Is there a bond in the 2pπu state of Li₂⁵⁺?

An electron in ℝ³ has H = −½Δ − 3/r_A − 3/r_B in atomic units, with A and B fixed R apart. In ξ = (r_A+r_B)/R and η = (r_B−r_A)/R, the level that becomes 2p in the united atom, 2pπu, has axial angular momentum m = 1, no node in ξ and no node in η. With its energy E(R), does W = E + 9/R have a well, or dip under its limit at infinite R?

Bounds are rounded outwards (lower ones down, upper ones up), with R²E rounded down and distances after "good to" up. The percentage and the limit on t come from the printed numbers, and are rounded down.

At large R, 2pπu becomes the symmetric pair of n = 2 parabolic states with n₁ = 0, n₂ = 0, at −9/8. There W ≈ −9/8 + 6/R + 2/R³ (uncertified), which repels at long range through the charges 3 and 2 of the fragments.

With E = −2p²/R², 2r_Ar_B(H−E) is the sum of X = −∂(ξ²−1)∂ + 1/(ξ²−1) + p²(ξ²−1) − 6Rξ on ξ > 1 and Y = −∂(1−η²)∂ + 1/(1−η²) + p²(1−η²) on |η| < 1. X's lowest eigenvalue α and Y's lowest β grow with p and cancel at the level, so 2pπu lies above a trial energy exactly when α + β > 0 there. On Laguerre and Legendre series, X and Y are diagonal plus a sum of squares. Dropping the squares beyond a cut gives exact floors under α and β, and zeroing the coefficients beyond it gives ceilings. At R = 39.9, cuts at N Laguerre and L Legendre terms of the right parity give:
N | L | W ≥ | W ≤ | above −9/8?
2 | 5 | −2.124 | −0.821 | undecided
2 | 6 | −1.493 | −0.912 | undecided
2 | 7 | −1.107 | −0.955 | yes
2 | 8 | −0.997 | −0.970 | yes
2 | 9 | −0.978 | −0.973 | yes
2 | 10 | −0.975 | −0.974 | yes

By the virial theorem the product RE falls as R grows, with slope −⟨−½Δ⟩. So a floor under E at R keeps W ≥ −9/8 inwards as far as (RE + 9)/(−9/8). From R = 50:
E(50) ≥ −1.19, so RW ≥ 50×(−1.19) + 9 = −50.5, good to 44.9.
E(44.9) ≥ −1.2, so RW ≥ 44.9×(−1.2) + 9 = −44.88, good to 39.9.
E(39.9) ≥ −1.21, so RW ≥ 39.9×(−1.21) + 9 = −39.279, good to 35.
E(35) ≥ −1.22, so RW ≥ 35×(−1.22) + 9 = −33.7, good to 30.
E(30) ≥ −1.23, so RW ≥ 30×(−1.23) + 9 = −27.9, good to 24.8.
E(24.8) ≥ −1.25, so RW ≥ 24.8×(−1.25) + 9 = −22, good to 19.6.
E(19.6) ≥ −1.28, so RW ≥ 19.6×(−1.28) + 9 = −16.088, good to 14.4.
E(14.4) ≥ −1.34, so RW ≥ 14.4×(−1.34) + 9 = −10.296, good to 9.2.
E(9.2) ≥ −1.45, so RW ≥ 9.2×(−1.45) + 9 = −4.34, good to 3.9.
E(3.9) ≥ −1.95, so RW ≥ 3.9×(−1.95) + 9 = 1.395, which isn't negative.
These 10 steps (90 ms) prove W ≥ −9/8 for all R ≤ 50. They exclude neither a well above −9/8 nor one beyond 50. The 6/R alone would allow steps of 6/(9/8) ≈ 5.33; the first is 5.1, and the shortest but the last 4.9.

As the lowest level of its symmetry, 2pπu also has a concave R²E, since in lengths scaled by R it is the minimum of expectation values that are linear in R. So its chords are floors, and 5 of them (with coefficients shown rounded) do the same work:
0 to 5: R²E from 0 to −43.55, so W ≥ 0.29/R ≥ 0.0580
5 to 10: R²E from −43.55 to −142.4, so W ≥ 55.3/R² − 10.77/R ≥ −0.5240
10 to 20: R²E from −142.4 to −509.93, so W ≥ 225.13/R² − 27.753/R ≥ −0.8554
20 to 30: R²E from −509.93 to −1102.45, so W ≥ 675.11/R² − 50.252/R ≥ −0.9352
30 to 50: R²E from −1102.45 to −2962.47, so W ≥ 1687.58/R² − 84.001/R ≥ −1.0454

At R = 39.9, E ≤ −1.2001 lies at least 0.0751 under −9/8, which is at least 33.2% of the repulsion 9/39.9. Multiplying both charges by t and dividing R by t multiplies E by t² and the repulsion by t³, so 2pπu would dip under its limit for t < 0.332.